Casimir bounds for Cr₅ as a strip of 3 edge-sharing triangles

All 5 sites are Cr³⁺ (s = 3/2). H = Σ J Sᵢ·Sⱼ over 7 bonds (model values, cm⁻¹):
J = 20 on 1–3, 2–4, 3–5
J = 16 on 1–2, 2–3, 3–4, 4–5
Bound E₀, the lowest of its 1024 energies, by splitting H into solvable pieces.

Bounds are rounded outwards (lower ones down, upper ones up). Gaps, the slack and its shares come from the printed numbers.

If H is a sum of pieces, E₀ is at least the sum of their lowest eigenvalues. S(A) sums the spins on the sites A, so S(A)² = Σ s(s+1) + 2Σ Sᵢ·Sⱼ. Two such spins of sizes a and b, coupled to c (written a ⊗ b → c), have S(A)·S(B) = [c(c+1) − a(a+1) − b(b+1)]/2. Images are under (1 5)(2 4).

Minimizing each bond, E₀ ≥ −4×16×(3/2)×(3/2 + 1) − 3×20×(3/2)×(3/2 + 1) = −465. That would need S₃·S(1,2,4,5) = −4×3.75 = −15, below its minimum −10.5.

A star is a site with some of its neighbours. A linear program shares the couplings among stars:
  14 S₃·S(1,2,4,5) ≥ −14×(3/2)×(6 + 1) = −147
  2 S₂·S(1,3,4) ≥ −2×(3/2)×(9/2 + 1) = −16.5; likewise S₄·S(2,3,5)
  6 S₁·S(2,3) ≥ −6×(3/2)×(3 + 1) = −36; likewise S₅·S(3,4)
  8 S₂·S(1,4) ≥ −8×(3/2)×(3 + 1) = −48; likewise S₄·S(2,5)
Pairs in several pieces get their full J: 8 + 6 + 2 = 16 on 1–2; 14 + 6 = 20 on 1–3; 14 + 2 = 16 on 2–3; 2×8 + 2×2 = 20 on 2–4 (and pairs equivalent by symmetry). So E₀ ≥ −147 − 2×16.5 − 2×36 − 2×48 = −348. No weights do better: ⟨Sᵢ·Sⱼ⟩ = −3 on 1–2, 1–3, 2–4, 3–5, 4–5; −2.25 on 2–3, 3–4 obeys all such inequalities at this energy. But it makes S(1,2,3)² = 11.25 + 2×(−2×3 − 2.25) = −5.25, below its minimum 0.75.

Adding triangles:
  8 S(1,2,3)² ≥ 8×(1/2)×(3/2) = 6; likewise S(3,4,5)²
  4 S₃·S(1,5) ≥ −4×(3/2)×(3 + 1) = −24
  20 S₂·S₄ ≥ −20×(3/2)×(3/2 + 1) = −75
Pairs in several pieces get their full J: 16 + 4 = 20 on 1–3 (and pairs equivalent by symmetry). Subtract the squares' s(s+1) terms, 48×3.75 = 180. So E₀ ≥ 2×6 − 24 − 75 − 180 = −267. Bicliques such as S(1,4)·S(2,3) gain nothing.

S(A)², S(B)² and S(A)·S(B) commute, so mixed pieces are solvable too, bonded or not:
  12.3 S₃·S(1,2,4,5) + 3.3 S(1,2,4,5)² is least at 3/2 ⊗ 2 → 1/2: 12.3×(−4.5) + 3.3×6 = −35.55
  0.1 S(1,3)·S(2,5) + 0.1 S(1,3)² − 0.05 S(2,5)² is least at 2 ⊗ 3 → 1: 0.1×(−8) + 0.1×6 − 0.05×12 = −0.8 [2 images]
  6.7 S₂·S(1,3,4) + 1.45 S(1,3,4)² is least at 3/2 ⊗ 5/2 → 1: 6.7×(−5.25) + 1.45×8.75 = −22.4875 [2 images]
  −3.4 S₁·S(4,5) + 1.3 S(4,5)² is least at 3/2 ⊗ 1 → 5/2: −3.4×1.5 + 1.3×2 = −2.5 [2 images]
  −6 S₂·S(3,5) + 2.25 S(3,5)² is least at 3/2 ⊗ 2 → 7/2: −6×3 + 2.25×6 = −4.5 [2 images]
Pairs in several pieces get their full J: 6.7 + 6.6 + 2.6 + 0.1 = 16 on 1–2; 12.3 + 4.5 + 2.9 + 0.2 + 0.1 = 20 on 1–3; 6.6 + 2.9 − 0.1 − 3.4 − 6 = 0 on 1–4; 6.6 + 2×0.1 − 2×3.4 = 0 on 1–5; 12.3 + 6.7 + 2.9 + 0.1 − 6 = 16 on 2–3; 2×6.7 + 6.6 = 20 on 2–4 (and pairs equivalent by symmetry). Subtract the squares' s(s+1) terms, 36.3×3.75 = 136.125. So E₀ ≥ −35.55 − 2×0.8 − 2×22.4875 − 2×2.5 − 2×4.5 − 136.125 = −232.25.

Any state's mean energy bounds E₀ from above. A collinear state with 2, 3 down frustrates 2–3, 4–5 and gives −3×45 − 2×36 + 2×36 = −135. In a coupled state Sᵢ acts as gᵢS(A) (projection theorem), with g = 1 at first. Joining A to B adds the energy K times the product S(A)·S(B), where K = Σ J gᵢgⱼ over the bonds between them:
  Align S(2,5) to 3: g = 1/2.
  S(2,5) with S₄, 3 ⊗ 3/2 → 3/2: product (3.75 − 12 − 3.75)/2 = −6, K = 20×(1/2) + 16×(1/2) = 18, energy −108; g scales by (12 − 6)/3.75 = 8/5 and −3/5.
  S₁ with S(2,4,5), 3/2 ⊗ 3/2 → 2: product (6 − 3.75 − 3.75)/2 = −0.75, K = 16×(4/5) = 12.8, energy −9.6; g scales by 1/2 and 1/2.
  S(1,2,4,5) with S₃, 2 ⊗ 3/2 → 1/2: product (0.75 − 6 − 3.75)/2 = −4.5, K = 20×(1/2) + 16×(2/5) + 16×(−3/10) + 20×(2/5) = 19.6, energy −88.2.
So E₀ ≤ −108 − 9.6 − 88.2 = −205.8, with S = 1/2.

method | certified E₀ | relative gap to −222.76
7 bonds | ≥ −465.00 | 109%
+ 21 stars | ≥ −348.00 | 56%
+ 3 triangles | ≥ −267.00 | 20%
+ 2 bicliques | ≥ −267.00 | 20%
9 pieces as above | ≥ −232.25 | 4.3%
best mixed pieces found (<0.1 s) | ≥ −232.08 | 4.2%
SDP, ⟨O†O⟩ ≥ 0 for O linear in the spins (6 moments, <0.1 s) | ≥ −268.09 | 20%
SDP, O quadratic (37 moments, <0.1 s) | ≥ −224.60 | 0.83%
collinear | ≤ −135.00 | 39%
coupled | ≤ −205.80 | 7.6%
diagonalization (blocks ≤ 36, <0.1 s) | −222.77 to −222.76 | 0

Uncertified ⟨Sᵢ·Sⱼ⟩, averaged over images, in the ground state (coupled state in brackets): −2.20 (−1.80) on 1–2, −2.34 (−2.03) on 1–3, 0.09 (−0.23) on 2–3, −3.08 (−3.00) on 2–4. The last split's slack, −222.76 + 232.25 = 9.49, divides among its pieces by how far their means in that state (from unrounded correlations) exceed their minima:
piece | mean | minimum | share with images
−6 S₂·S(3,5) + 2.25 S(3,5)² | −2.7 | −4.5 | 38%
6.7 S₂·S(1,3,4) + 1.45 S(1,3,4)² | −20.9 | −22.4875 | 33%
−3.4 S₁·S(4,5) + 1.3 S(4,5)² | −1.28 | −2.5 | 26%
0.1 S(1,3)·S(2,5) + 0.1 S(1,3)² − 0.05 S(2,5)² | −0.67 | −0.8 | 3%
12.3 S₃·S(1,2,4,5) + 3.3 S(1,2,4,5)² | −35.547 | −35.55 | <0.5%

Diagonalization finds S = 1/2 for the ground state. It puts other total spins, led by 3/2, above −216.40, so at least 6.36 cm⁻¹ higher.